Choosing moments to bound the energy of fluorenone in the Hubbard model

The molecule is C₁₃H₈O, with the SMILES O=C1c2ccccc2-c2ccccc21. Its 14 heavy atoms, numbered in that order, have one π orbital each, and the 16 bonds are 1–2–…–14, 2–14, 3–8 and 9–14. The Hamiltonian is H = −t Σ hᵢⱼ + Σ εᵢnᵢ + U Σ nᵢ↑nᵢ↓, where hᵢⱼ = Σσ (c†ᵢσ cⱼσ + h.c.) hops along a bond. Here t = 1 and U = 1, so energies are in units of t. The site energy εᵢ is −1 on oxygen 1, and 0 elsewhere.

E₀ is the lowest energy of this finite lattice model with 14 π electrons. Which of eight families of constraints raise a lower bound on it most cheaply?

Bounds are rounded outwards (lower ones down, upper ones up), and in the table of candidates, shares between 1.5% and 2% are rounded down. Unless stated otherwise, gaps and percentages come from the printed numbers.

The Hückel levels are −2.550, −1.891, −1.758, −1.314, −1 (twice), −0.705, 0.127, 0.824, 1, 1.317, 1.484, 2.187 and 2.278, so 14 free electrons close a shell below a gap of 0.832, at a total of −20.44. With the interaction, the best determinant found gives E₀ ≤ −16.8692, and a matrix-product state of bond dimension 200 gives E₀ ≤ −17.0904. Their difference, 0.2212, serves as the correlation energy.

A ground state makes the matrix ⟨A†B⟩ positive semidefinite for A, B in any list of operators, and has ⟨A†(Σnᵢ − 14)⟩ = 0, so the least ⟨H⟩ under these conditions is a lower bound. The first list has 1, cᵢσ, nᵢ, nᵢ↑nᵢ↓, cᵢ↑cᵢ↓, the spins Sᵢ and their adjoints. Averaging over spin rotations and the symmetry (3↔14, 4↔13, 5↔12, 6↔11, 7↔10, 8↔9) leaves 353 unknown moments, and the bound is −20.2054. No state has the optimal moments found. They make atom 2 empty, single and double with probabilities p₀ = 0.000, p₁ = 1.000 and p₂ = 0.000, for which Cauchy–Schwarz limits √(⟨h₁₂⟩² + ⟨h₂₃⟩² + ⟨h₂,₁₄⟩²) to √(8p₁)(√p₀ + √p₂) = 0.00, yet they have √(1.677² + 0.756² + 0.756²) = 1.99.

At atom 2 the equations of motion are
  [c₂↑, H] = −c₁↑ − c₃↑ − c₁₄↑ + n₂↓c₂↑,
  [n₂↓c₂↑, H] = n₂↓c₂↑ − (n₂↓c₁↑ − S⁻₂c₁↓ + c†₁↓c₂↑c₂↓) − (n₂↓c₃↑ − S⁻₂c₃↓ + c†₃↓c₂↑c₂↓) − (n₂↓c₁₄↑ − S⁻₂c₁₄↓ + c†₁₄↓c₂↑c₂↓).
They suggest some of these eight candidates, each taken together with adjoints, spin-rotated images and i ↔ j:
- Hubbard operators: nᵢ↓cᵢ↑ on the 14 atoms
- bond hops: c†ᵢσ cⱼσ′ on the 16 bonds
- spin-dressed electrons: Sᶻᵢcⱼ↑ + S⁻ᵢcⱼ↓ on the 16 bonds
- charge-dressed electrons: nᵢcⱼ↑ on the 16 bonds
- spin-3/2 operators: S⁺ᵢcⱼ↓ on the 16 bonds
- electron triples: cᵢ↑cᵢ↓cⱼ↑ on the 16 bonds
- two-site density matrices: ρ ⪰ 0 on the 16 bonds
- three-site density matrices: ρ ⪰ 0 on the 23 connected triples

Each round tries every candidate left. The table gives the share of the remaining gap that it closes, and in brackets the moments that it adds. Of those that close at least 2% and a third of the round's largest share, the best per added moment is kept. A row ends when its family is kept. Nothing tried in round 5 reaches 2%, so we stop there. Figures for sets whose bounds aren't printed use unrounded values.

candidate | round 1 | round 2 | round 3 | round 4 | round 5
Hubbard operators | 94% (141)
bond hops | 74% (550) | 0% (533) | 2% (498) | 2% (463) | 1% (428)
spin-dressed electrons | 0% (454) | 54% (620)
charge-dressed electrons | 52% (454) | 26% (620) | 12% (1019)
spin-3/2 operators | 0% (300) | 0% (282) | 3% (200) | 1.5% (200) | 0% (200)
electron triples | 0% (300) | 0% (282) | 0% (270) | 0% (258) | 0% (200)
two-site density matrices | 28% (26) | 1% (0) | 1% (0) | 0.1% (0) | 0% (0)
three-site density matrices | 63% (851) | 10% (790) | 7% (662) | 10% (523)

round | added | moments | largest block | seconds for the kept set | E₀ ≥ | gap/correlation energy
1 | Hubbard operators | 494 | 16 | 0.2 | −17.2624 | 78%
2 | spin-dressed electrons | 1114 | 33 | 1.2 | −17.1699 | 36%
3 | charge-dressed electrons | 2133 | 50 | 11 | −17.1601 | 32%
4 | three-site density matrices | 2656 | 50 | 17 | −17.1534 | 28%

The spin-dressed electrons work together with the Hubbard operators: they raise the bound by under 0.001 in round 1, but by 0.0925 in round 2. Once the Hubbard operators are in, the gain from bond hops falls from 2.291 to under 0.001. Leaving one family out of the final set multiplies its gap by 5.1 (Hubbard operators), 1.81 (spin-dressed electrons), 1.18 (charge-dressed electrons) and 1.11 (three-site density matrices).

Here are some uncertified moments of the optima found, beside the symmetry-averaged trial state's. Spin correlations are left out where the energy needn't fix them yet.

moment | round 1 | round 2 | round 4 | trial state
⟨n₁⟩ | 1.365 | 1.351 | 1.350 | 1.350
⟨n₂⟩ | 0.833 | 0.813 | 0.811 | 0.801
⟨n₃⟩ | 1.018 | 1.023 | 1.023 | 1.026
⟨n₄⟩ | 0.957 | 0.957 | 0.957 | 0.956
⟨n₅⟩ | 0.989 | 0.994 | 0.995 | 0.997
⟨n₆⟩ | 0.972 | 0.973 | 0.973 | 0.972
⟨n₇⟩ | 0.977 | 0.982 | 0.982 | 0.984
⟨n₁↑n₁↓⟩ | 0.412 | 0.409 | 0.412 | 0.420
⟨n₂↑n₂↓⟩ | 0.131 | 0.133 | 0.135 | 0.132
⟨n₃↑n₃↓⟩ | 0.206 | 0.223 | 0.225 | 0.236
⟨n₄↑n₄↓⟩ | 0.174 | 0.185 | 0.187 | 0.195
⟨n₅↑n₅↓⟩ | 0.189 | 0.204 | 0.206 | 0.215
⟨n₆↑n₆↓⟩ | 0.182 | 0.193 | 0.195 | 0.203
⟨n₇↑n₇↓⟩ | 0.182 | 0.197 | 0.199 | 0.209
⟨h₁₂⟩ | 1.502 | 1.523 | 1.527 | 1.548
⟨h₂₃⟩ | 0.779 | 0.771 | 0.768 | 0.752
⟨h₃₄⟩ | 1.228 | 1.239 | 1.240 | 1.247
⟨h₃₈⟩ | 1.092 | 1.108 | 1.111 | 1.126
⟨h₄₅⟩ | 1.296 | 1.296 | 1.297 | 1.298
⟨h₅₆⟩ | 1.289 | 1.303 | 1.303 | 1.312
⟨h₆₇⟩ | 1.292 | 1.288 | 1.289 | 1.287
⟨S₁·S₂⟩ | – | −0.272 | −0.270 | −0.276
⟨S₂·S₃⟩ | – | −0.077 | −0.066 | −0.061
⟨S₃·S₄⟩ | – | −0.188 | −0.183 | −0.178
⟨S₃·S₈⟩ | – | −0.151 | −0.146 | −0.143
⟨S₄·S₅⟩ | – | −0.205 | −0.202 | −0.194
⟨S₅·S₆⟩ | – | −0.210 | −0.205 | −0.199

With the multipliers checked in interval arithmetic, the families kept give −17.1534 ≤ E₀ ≤ −17.0904. For other values of U, here is the bracket with the first list and Hubbard operators, and the share of it that one more family closes.

U | 2 | 4 | 8 | 16
E₀ ≤ | −14.240 | −10.044 | −6.065 | −3.622
E₀ ≥ | −14.796 | −11.393 | −7.730 | −4.789
bond hops | 0% | 0% | <0.1% | <0.1%
spin-dressed electrons | 54% | 51% | 53% | 59%
charge-dressed electrons | 21% | 19% | 19% | 16%
spin-3/2 operators | 0% | 0% | 0% | 0%
electron triples | 0% | 0% | 0% | 0%
two-site density matrices | 0.2% | 0% | 0% | 0%
three-site density matrices | 10% | 14% | 22% | 31%